Weighted clusters for the spin-1/2 XXZ model in a field on the staggered dimer cubic lattice, J = (0.5, 1, 0.6), Δ = 0.5, h = 0.6

Spins 1/2 sit on the infinite staggered dimer cubic lattice. Its 3D cell has two sites (A1, A2), and A2(−1,1,1) is A2 shifted by (−1,1,1) cells. Each cell's six bonds form three symmetry classes:
class 1, J₁ = 0.5: A1–A2 (making dimers)
class 2, J₂ = 1: A1–A2(−1,1,1) (making dimers)
class 3, J₃ = 0.6: A1–A2(−1,0,0), A1–A2(0,0,1), A1–A2(−1,1,0), A1–A2(0,1,1) (making sheets)
H = Σ J (SˣᵢSˣⱼ + SʸᵢSʸⱼ + Δ SᶻᵢSᶻⱼ) − h Σ Sᶻᵢ counts each bond once, with Δ = 0.5, h = 0.6 and ħ = 1. Bound the ground-state energy per site, e.

Bounds are rounded outwards (lower ones down, upper ones up). Gaps and percentages come from the printed numbers.

Let t₁, t₂, t₃ be the means of ⟨SˣSˣ + SʸSʸ⟩ over each class, z₁, z₂, z₃ those of ⟨SᶻSᶻ⟩ over each class and m that of ⟨Sᶻ⟩ over the sites. Then e = 0.25 t₁ + 0.5 t₂ + 1.2 t₃ + 0.125 z₁ + 0.25 z₂ + 0.6 z₃ − 0.6 m. Let each bond take the field (2/13)|J| from each end. One bond splits by its total Sᶻ, with levels −0.3125, 0.1875, −3/208, 29/208 in class 1; −0.625, 0.375, −3/104, 29/104 in class 2; −0.375, 0.225, −9/520, 87/520 in class 3. Term by term, e ≥ −(1/2) × 0.3125 − (1/2) × 0.625 − 2 × 0.375 > −1.2188.

Any state bounds e from above. These repeat a unit along the given cell vectors, perhaps with commuting or disjoint gates on top, so that interval arithmetic can evaluate them on the infinite lattice.
optimized unit | repeated by | e ≤
two unentangled spins | (1,0,0) (0,1,0) (0,0,1) | −0.5182
two spins with 6 commuting gates exp(−iθSᶻSᶻ), one a bond, in local axes | (1,0,0) (0,1,0) (0,0,1) | −0.5696
one 16-site cluster | (2,0,0) (1,−2,0) (0,1,2) | −0.5532
one 16-site cluster joined by four 4-site gates | (2,−2,0) (1,1,0) (1,0,2) | −0.5647

For Anderson's cluster bound, spread one cell's total couplings, 0.5 for t₁, 1 for t₂, 2.4 for t₃, 0.25 for z₁, 0.5 for z₂, 1.2 for z₃ and −1.2 for m, over the matching terms in a cluster, to make an operator W. Averaged over its symmetry copies, ⟨W⟩ = 2e in the ground state, so e ≥ λ/2 for its lowest eigenvalue λ. The weights can be tuned, and other terms added with weights that cancel over equivalent places, since neither changes that average. These are six of 50 clusters tried with tuned weights, each the best trade-off of bound and simplicity in its size range, except V, picked as a weaker contrast:
I, a square with two of its 16 neighbours: A1, A2, A1(1,0,0), A2(0,1,1), A1(1,1,1), A2(1,1,1)
II, A1 with its six neighbours and one further site: A1, A2(−1,1,1), A2, A1(−1,1,1), A2(−1,0,0), A2(0,0,1), A2(−1,1,0), A2(0,1,1)
III, a class-3 bond with eight of its ten neighbours: A1, A2(−1,0,0), A1(0,−1,−1), A2(−1,1,1), A2, A1(−1,0,0), A1(0,−1,0), A2(0,0,1), A1(−1,0,−1), A2(−1,1,0)
IV, a class-3 bond with its ten neighbours: A1, A2(−1,0,0), A1(0,−1,−1), A2(−1,1,1), A2, A1(−1,0,0), A2(0,1,1), A1(−1,−1,−1), A1(0,−1,0), A2(0,0,1), A1(−1,0,−1), A2(−1,1,0)
V, a class-1 bond with its ten neighbours: A1, A2, A1(1,−1,−1), A2(−1,1,1), A1(1,0,0), A1(0,0,−1), A2(−1,0,0), A2(0,0,1), A1(1,−1,0), A1(0,−1,−1), A2(−1,1,0), A2(0,1,1)
VI, a class-3 bond with its ten neighbours and two further sites: A1, A2(−1,0,0), A1(0,−1,−1), A2(−1,1,1), A2, A1(−1,0,0), A2(0,1,1), A1(−1,−1,−1), A1(1,0,0), A2(−2,0,0), A1(0,−1,0), A2(0,0,1), A1(−1,0,−1), A2(−1,1,0)

The table has certified lower bounds on e, with the number of free weights in brackets. The gap is from a row's best bound to the best trial state's energy, relative to that energy's magnitude, 0.5696.
cluster | sites | bonds by class | equal weights | tuned weights | added pair terms | added three-site terms | gap | seconds
I | 6 | 2+1+4 | −0.7210 | −0.7084 (1) | none free | none free | 24% | 0.5
II | 8 | 2+1+4 | −0.7140 | −0.6358 (6) | −0.6327 (10) | −0.6326 (18) | 11% | 1
III | 10 | 2+2+9 | −0.6868 | −0.6290 (9) | −0.6270 (15) | −0.6250 (58) | 9.7% | 5
IV | 12 | 2+2+11 | −0.6812 | −0.6115 (12) | −0.6081 (28) | −0.6076 (143)* | 6.7% | 51
V | 12 | 1+6+8 | −0.6636 | −0.6183 (4) | −0.6086 (6) | −0.6085 (14) | 6.8% | 6
VI | 14 | 2+4+13 | −0.6739 | −0.6086 (17) | −0.6028 (43) | not run | 5.8% | 35
A * marks a search that stopped early. On VI, tuned weights close 63% of the gap from −0.6739 and added pair terms 5.6%.

Number the sites of V from 1 to 12. Each row's terms share its weight evenly.
for | terms | equal weight | mean in a ground state of that W | tuned weight
t₁ | 1–2 | 0.5 | −0.265 | 0.5
t₂ | 1–4, 2–3 | 1/3 | −0.146 | 0.7
t₂ | 5–12, 6–11, 7–10, 8–9 | 2/3 | −0.297 | 0.3
t₃ | 1–7, 1–8, 1–11, 1–12, 2–5, 2–6, 2–9, 2–10 | 2.4 | −0.266 | 2.4
z₁ | 1–2 | 0.25 | −0.059 | 0.25
z₂ | 1–4, 2–3 | 1/6 | −0.024 | 0.4
z₂ | 5–12, 6–11, 7–10, 8–9 | 1/3 | −0.059 | 0.1
z₃ | 1–7, 1–8, 1–11, 1–12, 2–5, 2–6, 2–9, 2–10 | 1.2 | −0.059 | 1.2
m | 1, 2 | −0.2 | −0.027 | −0.7
m | 3, 4 | −0.2 | 0.430 | −0.1
m | 5, 6, 7, 8, 9, 10, 11, 12 | −0.8 | 0.149 | −0.4
Equal weights let m be −0.027 on site 1 but 0.430 on the equivalent site 3. Tuning gives these two terms the weights −0.35 and −0.050, and both means become 0.083 in a mixture of the tuned W's lowest states. For total Sᶻ = −1, 0, 1, 2, 3, W's lowest levels are −1.1695, −1.2205, −1.2365, −1.2164, −1.1554, and no other sector goes below the least of them. With these rounded weights, interval Cholesky factorization proves W ≥ −1.2366, so e ≥ −0.6183.

That optimum still tells apart operators that the lattice makes equivalent. Added terms equalize the set below, the best of up to four tried, using one of the two further free weights.
added terms | mean beforehand | weight
SˣSˣ + SʸSʸ on 1–5, 1–6, 1–9, 1–10, 2–7, 2–8, 2–11, 2–12 | 0.221 | −0.695
SˣSˣ + SʸSʸ on 3–5, 3–6, 3–9, 3–10, 4–7, 4–8, 4–11, 4–12 | 0.261 | 0.695
The eleven earlier weights are now 0.5, 1.395, −0.395, 2.4, 0.25, −0.291, 0.791, 1.2, −0.725, −0.052, −0.423. With this rounding, W ≥ −1.2172, so e ≥ −0.6086, a gain of 0.0097.

The best lower bound is the table's entry for VI with added pair terms, whose certificate isn't printed. So −0.6028 ≤ e ≤ −0.5696, which is 0.0514 to 0.0846 below the unentangled state's −0.5182. Diagonalizing 16 sites with periods (2,−2,0) (1,1,0) (1,0,2) gives an uncertified −0.5962.
uncertified mean | optimum of cluster VI | best trial state | difference × coefficient in e
t₁ | −0.2527 | −0.2382 | 0.0036
t₂ | −0.2964 | −0.2791 | 0.0087
t₃ | −0.2564 | −0.2446 | 0.0142
z₁ | −0.0269 | −0.0145 | 0.0016
z₂ | −0.0611 | −0.0453 | 0.0040
z₃ | −0.0335 | −0.0197 | 0.0083
m | 0.0749 | 0.0869 | −0.0072
The last column adds up to 0.0332, which is cluster VI's gap.

Retuning cluster IV, without added terms, at other values of h gives these bounds, beside some of its uncertified means:
h | e ≥ | m
0 | −0.5866 | 0.00
0.2 | −0.5884 | 0.02
0.4 | −0.5968 | 0.06
0.8 | −0.6304 | 0.11
1 | −0.6563 | 0.15
1.4 | −0.7253 | 0.20
Used as a trial state at another h, the original ground state has energy e + (−m)(h − 0.6), which can't be below that row's bound. Since e ≤ −0.5696, h = 1.4 gives m ≤ (−0.7253 + 0.5696)/(−0.8) ≤ 0.195 and h = 0 gives m ≥ (−0.5866 + 0.5696)/0.6 ≥ −0.029.